The saturation field of the Hubbard model on the honeycomb lattice with second-neighbour bonds

Spin-½ electrons move on an infinite two-dimensional lattice with sites A and B in each cell. Each cell's bonds, with the far end's cell offset in brackets, are of two types:
  α (first neighbours): A–B, B–A(1,0), B–A(0,1), with t = 1
  β (second neighbours): A–A(1,0), B–B(1,0), A–A(0,1), B–B(0,1), A–A(1,−1), B–B(1,−1), with t = −0.5
Each site has nine bonds.

  H = −Σ_bonds t T_ij + Σ_sites U d_i,

with T_ij = Σ_σ (c†_iσ c_jσ + h.c.), n_i = n_i↑ + n_i↓ and d_i = n_i↑ n_i↓. Here U = 8. There is n = 1 electron per site. A field adds −ω times the total Sᶻ. What is the least ω = ω_c at which the state with all spins up is a ground state?

Bounds are rounded outwards (lower ones down, upper ones up), and Lanczos's values of Δ up. Percentages come from the printed bounds.

A lower bound on ω_c. The polarized state cannot hop, and is an eigenstate of H with energy 0 per site. If one flipped spin changes H by Δ, a dilute gas of them wins for ω < −Δ. Apply S⁻_A − S⁻_B, summed over the cells R with phase exp(ik·R) at k = (0, π). Lanczos's recursion from this state has the diagonal elements 0, 8, 8, 8, 8 and squared couplings 12, 73/3, 2855/219, ≈19.112. Numbers marked ≈ are rounded from exact fractions, which the later steps use. Two vectors give Δ = 4 − √(16 + 12) ≤ −1.2915, and further ones −1.6757, −1.7499 and −1.7724.
A larger basis has every configuration, up to translation, that H reaches in a few steps from a flip within one site. With 128 of them, the lowest Δ is about −1.424 at k = (0, 0), −1.659 at (0, π/2), −1.774 at (0, π), −1.703 at (π/3, −π/3), −1.542 at (2π/3, −2π/3), −1.742 at (2π/3, 2π/3) and −1.744 at (π, π/2). At k = (0, π) the proved bounds are:
steps | configurations | ω_c is at least
1 | 20 | 1.4747
2 | 62 | 1.7385
3 | 128 | 1.7743
4 | 218 | 1.7791
6 | 470 | 1.7798
Going on to 818 configurations adds nothing at this precision.
The flip can also fall apart. A hole at k = (0, 0) changes H by at most −6.0000, and a distant down electron at k = (0, π) by at most 6.0000, which together prove nothing.

An upper bound. Spread the terms of one cell of H − ωSᶻ − μ Σ n_i over equivalent places in a cluster operator h, or in several (I, II, …). The whole is then a positive sum of symmetric copies of these, so if all spins up is lowest in each, it is an exact ground state. The table has the least ω for which this was proved, with each type of term's total shared equally and with the shares optimized. In equal sharing, each of several clusters counts once for every symmetric copy that it has per cell. All sites are equivalent. Sites are named by position, so B10 is site B of cell (1,0).
row | sites | bonds | equal weights | optimized | excess over 1.7798 | seconds
(a) | A00 B00; A00 A01 | 1α; 1β | 14.440 | 8.650 | 386% | <0.1
(b) | A00 B00 A01 | 2α 1β | 6.812 | 5.249 | 195% | <0.1
(c) | A00 B00 A01 A10 | 3α 3β | 3.613 | 3.613 | 103% | 0.1
(d) | A01 B01 A10 B10 A11 | 4α 4β | 4.561 | 4.027 | 126% | 0.3
(e) | A00 B00 A01 B01 A10 | 4α 4β | 4.323 | 3.395 | 91% | 0.4
(f) | B00 A01 B01 A10 B10 A11 | 6α 6β | 3.764 | 3.764 | 111% | 0.6
(g) | A01 B01 A02 B10 A11 B11 | 5α 6β | 4.222 | 3.076 | 73% | 1
(h) | A00 B00 A01 B01 A10 B10 A11 | 7α 8β | 3.655 | 3.116 | 75% | 3
(i) | A01 B01 A02 B02 B10 A11 B11 | 6α 8β | 4.057 | 2.946 | 66% | 3

Row (a), with sites numbered from 1 as listed, has bonds α 12 in I and β 12 in II. At ω = 8.65 and μ = 2.031, take
  h on I = −3 T_12 + 7.999(d_1 + d_2)/2 − 1.715(n_1 + n_2)/2 − 8.65(Sᶻ_1 + Sᶻ_2)/2.
  h on II = 3 T_12 + 8.001(d_1 + d_2)/2 − 2.347(n_1 + n_2)/2 − 8.65(Sᶻ_1 + Sᶻ_2)/2.
All spins up has −6.04 and −6.672. With Sᶻ lower by ½, 1, 3/2, … the lowest levels exceed that by about 0.02, 0.0003, 4.35, 8.65 on I; 0.34, 0.0006, 4.66, 8.65 on II. So ω_c ≤ 8.65.

Row (b) has bonds α 12 23, β 13. At ω = 5.25 and μ = 4.293, take
  h = −3(T_12 + T_23)/2 + 3 T_13 + 16.074(d_1 + d_3)/2 − 0.074 d_2 − 8.203(n_1 + n_3)/2 − 0.383 n_2 − 8.326(Sᶻ_1 + Sᶻ_3)/2 − 2.174 Sᶻ_2.
All spins up has −13.836. The levels exceed that by about 0.04, 0.0009, 0.03, 2.44, 7.53, 10.50. So ω_c ≤ 5.25. The table's 5.249 has a separate certificate, not shown, with less rounded coefficients.

Row (e) has bonds α 12 23 25 34, β 13 15 24 35. At ω = 3.4 and μ = 5.458, take
  h = −1.683(T_12 + T_25)/2 − 1.059 T_23 − 0.258 T_34 + 1.866(T_13 + T_35)/2 + 0.875 T_15 + 0.259 T_24 + 6.855(d_1 + d_5)/2 + 4.336 d_2 + 4.855 d_3 − 0.046 d_4 − 4.779(n_1 + n_5)/2 − 2.957 n_2 − 3.23 n_3 + 0.05 n_4 − 3.067(Sᶻ_1 + Sᶻ_5)/2 − 1.643 Sᶻ_2 − 1.812 Sᶻ_3 − 0.278 Sᶻ_4.
All spins up has −14.316. The levels exceed that by about 0.0008, 0.002, 0.004, 0.11, 0.47, 1.17, 2.20, 3.38, 5.89, 6.80. So ω_c ≤ 3.4. The table's 3.395 has a separate certificate.

Row (g) has bonds α 12 23 25 45 56, β 13 15 24 26 35 46. At ω = 3.08 and μ = 5.649, take
  h = −1.951(T_12 + T_23 + T_45 + T_56)/4 − 1.049 T_25 + 0.871(T_13 + T_46)/2 + 2.129(T_15 + T_24 + T_26 + T_35)/4 + 5.966(d_1 + d_3 + d_4 + d_6)/4 + 10.034(d_2 + d_5)/2 − 4.507(n_1 + n_3 + n_4 + n_6)/4 − 6.791(n_2 + n_5)/2 − 3.082(Sᶻ_1 + Sᶻ_3 + Sᶻ_4 + Sᶻ_6)/4 − 3.078(Sᶻ_2 + Sᶻ_5)/2.
All spins up has −14.378. The levels exceed that by about 0.31, 0.001, 0.06, 0.17, 0.16, 0.50, 1.25, 1.86, 2.40, 3.24, 5.53, 6.16. So ω_c ≤ 3.08. The table's 3.076 has a separate certificate.

Row (i) is best, and equal weights reach only 3.613. Result: 1.7798 ≤ ω_c ≤ 2.946. So no larger complex can lie more than 1.1662 per flip below the best of the trial states. The upper bound comes from row (i), by a separate certificate that is not shown.